Free energy of the spin-½ transverse-field Ising antiferromagnet on the kagome lattice at T = 3

The infinite kagome lattice has sites A, B and C in each cell (x,y). The bonds are A–B, A–B(−1,0), A–C, A–C(0,−1), B–C, B–C(1,−1) and their translates, where a bare letter means cell 0. Each site has Pauli matrices X, Y, Z, and H is the sum of XᵢXⱼ over bonds and −Zᵢ over sites. Bound f = −T ln tr e^(−H/T) per site.

Bounds are rounded outwards (lower ones down, upper ones up). Gaps and their scale Δ come from the printed numbers, and Δ is rounded up.

Cover the lattice with copies of a tile of N sites. The product of their Gibbs states gives Nf ≤ −T ln tr e^(−H_tile/T) + ⟨cut bonds⟩ (Gibbs–Bogoliubov). For a lower bound, put bonds related by H's symmetries in one class, and divide each coupling in the tile by the share of its class that the tiles keep. H is then the mean of that tiling's symmetric images, and as f is concave in H, Nf is at least the scaled tile's free energy.

The tile 1 = A, 2 = B, 3 = C has these levels.
even number of ↓: on ↑↑↑, ↑↓↓, ↓↑↓, ↓↓↑, [−3, 1, 1, 1; 1, 1, 1, 1; 1, 1, 1, 1; 1, 1, 1, 1] gives −2√3, 0 (×2), 2√3
odd number of ↓: on ↑↑↓, ↑↓↑, ↓↑↑, ↓↓↓, [−1, 1, 1, 1; 1, −1, 1, 1; 1, 1, −1, 1; 1, 1, 1, 3] gives −2 (×2), 0, 4
The trace is e^(1.15470) + 2e^(2/3) + 3 + e^(−1.1547) + e^(−4/3) ≈ 10.6473, and the cut bonds average zero, so f ≤ −2.3653. Scaling 1–2, 1–3, 2–3 by 2 makes the trace e^(1.4305) + 2e^(1) + 2e^(1/3) + e^(0.1547) + e^(−2.097) + e^(−2.155) ≈ 13.815, so f ≥ −2.6258.

These are the bounds from the most compact tiles found, with times that leave out that search.
N | bonds kept | f ≥ | f ≤ | time
3 | 3 of 6 | −2.6258 | −2.3653 | 0.02 s
6 | 7 of 12 | −2.6172 | −2.3908 | 0.01 s
9 | 12 of 18 | −2.5673 | −2.4061 | 0.1 s

Now order the sites by y, then x, then letter. Give each a shield, a few earlier sites, and let h be its bonds to earlier sites plus its field. By strong subadditivity, f is at least the mean over sites of ⟨h⟩ − T[S(site and shield) − S(shield)]. Each term alone is at least −T ln λmax(R), where R is e^(−h/T) traced over the site.
A has the earlier neighbours B(−1,0), C(0,−1), and R has eigenvalues 2.112 (×2), 2.582 (×2). Its shield then grows by C(1,−1), C(−1,0).
B has the earlier neighbours A, C(1,−1), and R has eigenvalues 2.112 (×2), 2.582 (×2). Its shield then grows by C(2,−1), C(−1,0).
C has the earlier neighbours B, A, and R has eigenvalues 2.112 (×2), 2.582 (×2). Its shield then grows by C(−1,0), C(2,−1).
So −ln(2.582 × 2.582 × 2.582) gives f ≥ −2.85. The Markov entropy decomposition instead minimizes that mean over density matrices that agree wherever their images under H's symmetries overlap, with shields grown to k sites. Its gap to the best tiling's f ≤ −2.4061 is given relative to Δ = 0.410, the most that the best lower bound lets f lie below −T ln 2.
k | unknown averages | f ≥ | gap/Δ | time
2 | 15 | −2.5135 | 26% | 0.2 s
3 | 101 | −2.4899 | 20% | 0.3 s
4 | 539 | −2.4885 | 20% | 1 s

These are some uncertified averages in the density matrices that attain those bounds, with a dash where none of them holds the sites.
average | k = 2 | k = 3 | k = 4
⟨XX⟩ on A, B | −0.229 | −0.217 | −0.215
⟨Z⟩ on A | 0.290 | 0.293 | 0.294
⟨XX⟩ on A, C(1,−1) | 0.918 | 0.085 | 0.057
⟨XX⟩ on B(−1,0), C(1,−1) | – | −0.179 | −0.016
⟨XX⟩ on C(0,−1), C(1,−1) | – | 0.018 | −0.024
⟨XX⟩ on A, C(2,−1) | – | 0.833 | 0.081

With translations as the only lattice symmetry, k = 3 gives −2.4917. For comparison, the high-temperature series −T ln 2 − (3/2)T⁻¹ + (2/3)T⁻² + (11/12)T⁻³ is no bound. It is set beside the bounds on f here.
T | k = 3 ≥ | tiles ≤ | series
12 | −8.438 | −8.411 | −8.438
6 | −4.388 | −4.338 | −4.386
3 | −2.490 | −2.406 | −2.471
3/2 | −1.694 | −1.575 | −1.472
3/4 | −1.422 | −1.285 | 0.838